Three different atoms in a one-dimensional trap

Atoms A, B and C of masses 3, 1 and 6 move on a continuous line, each in a harmonic trap with ħ = ω = 1. Pairs repel by gδ(x − x′), with g(AB) = 0.5, g(AC) = 2 and g(BC) = 0.5. E is the lowest level of even parity of the internal motion, without the centre of mass's ½.

Bounds are rounded outwards (lower ones down, upper ones up). Gaps come from the printed numbers.

In mass-scaled coordinates this is a plane oscillator, where a pair of reduced mass μ makes a δ line of strength γ = g√μ: 0.5√(3/4) = 0.43301 for AB, 2√2 = 2.8284 for AC and 0.5√(6/7) = 0.46291 for BC. Each ordering fills a wedge of angle φ, with cos²φ = (3/4) × 2/3² = 1/6 (65.91°) for BAC, cos²φ = (3/4) × (6/7)/1² = 9/14 (36.70°) for ABC and cos²φ = 2 × (6/7)/6² = 1/21 (77.40°) for ACB. Free levels are 1, 3, 3, 3, 5, 5, 5, 5, …, and hard cores on all three pairs give 1 + 180°/77.40° in ACB, so 1 ≤ E ≤ 3.326.

In the free state with (0, 0) quanta along and across AB, √π V = 0.43301 + 2.8284 + 0.46291 ≈ 3.724, so first order estimates 1 + 3.724/√π = 3.101.

Weinstein weakens each line by letting it act on only n Hermite modes. With G their free resolvent, each negative eigenvalue of 1/γ + G(ε) is a level lifted above ε. Take ε = 1.97 and the mode exp(−x²/2), which leaves 1.47 for the motion across. On one line G = Γ(−0.485)/2Γ(0.015) = −0.0269. Between lines √π G = Σⱼ C(2j, j) 4⁻ʲ cos²ʲφ/(2j + 1 − ε):
AB and AC: −1/0.97 + (1/12)/1.03 + (1/96)/3.03 + (5/3456)/5.03 + 0.000211/7.03 + …, so the whole series gives G = −0.5339
AB and BC: −1/0.97 + (9/28)/1.03 + (243/1568)/3.03 + 0.0830/5.03 + 0.0467/7.03 + …, so G = −0.3603
AC and BC: −1/0.97 + (1/42)/1.03 + (1/1176)/3.03 + 3.37×10⁻⁵/5.03 + 1.41×10⁻⁶/7.03 + …, so G = −0.5684.
On AB, AC and BC, 1/γ + G = [[2.3094 − 0.0269, −0.5339, −0.3603], [−0.5339, 0.3536 − 0.0269, −0.5684], [−0.3603, −0.5684, 2.1602 − 0.0269]], with eigenvalues −0.0028, 2.17 and 2.58. Of one free level under 1.97, none can stay, so E ≥ 1.97. At 2.02, [[2.327, −0.503, −0.322], [−0.503, 0.371, −0.539], [−0.322, −0.539, 2.178]] lifts zero of one, too few.

Rayleigh–Ritz with polynomials in each wedge's polar coordinates gives upper bounds. Gaps are relative to the shift from 1, about 1.07.
n | trial functions | lower | upper | gap | time
1 | 7 | 1.97 | 2.08 | 10% | 0.12 s
2 | 19 | 2.058 | 2.072 | 1.3% | 0.13 s
4 | 61 | 2.0685 | 2.0715 | 0.28% | 0.17 s
8 | 127 | 2.07065 | 2.07145 | 0.075% | 0.26 s
16 | 271 | 2.07120 | 2.07145 | 0.023% | 0.51 s
32 | 433 | 2.071368 | 2.071450 | 0.0077% | 1.2 s
So 2.071368 ≤ E ≤ 2.071450. Eight modes give 1.885 without AB (whose trial ⟨V⟩ is 0.150), 1.401 without AC (whose trial ⟨V⟩ is 0.242) and 1.857 without BC (whose trial ⟨V⟩ is 0.175).

The same methods enclose the other low levels of this symmetry.
level | free | bounds (lower at n = 8) | all cores hard
second | 3 | [3.113939, 3.113942] | 1 + 180°/65.91° ≈ 3.731 in BAC
third | 3 | [3.788137, 3.788141] | 3 + 180°/77.40° ≈ 5.326 in ACB
fourth | 3 | [3.9361, 3.9380] | 1 + 360°/77.40° ≈ 5.651 in ACB
fifth | 5 | [5.094296, 5.094300] | 3 + 180°/65.91° ≈ 5.731 in BAC
sixth | 5 | [5.185065, 5.185068] | 1 + 180°/36.70° ≈ 5.905 in ABC

Scaling all couplings:
g(AB), g(AC), g(BC) | lower at n = 16 | upper
0.05, 0.2, 0.05 | 1.1921464 | 1.1921485
0.25, 1, 0.25 | 1.707742 | 1.707834
1, 4, 1 | 2.48067 | 2.48107
5, 20, 5 | 3.15444 | 3.15458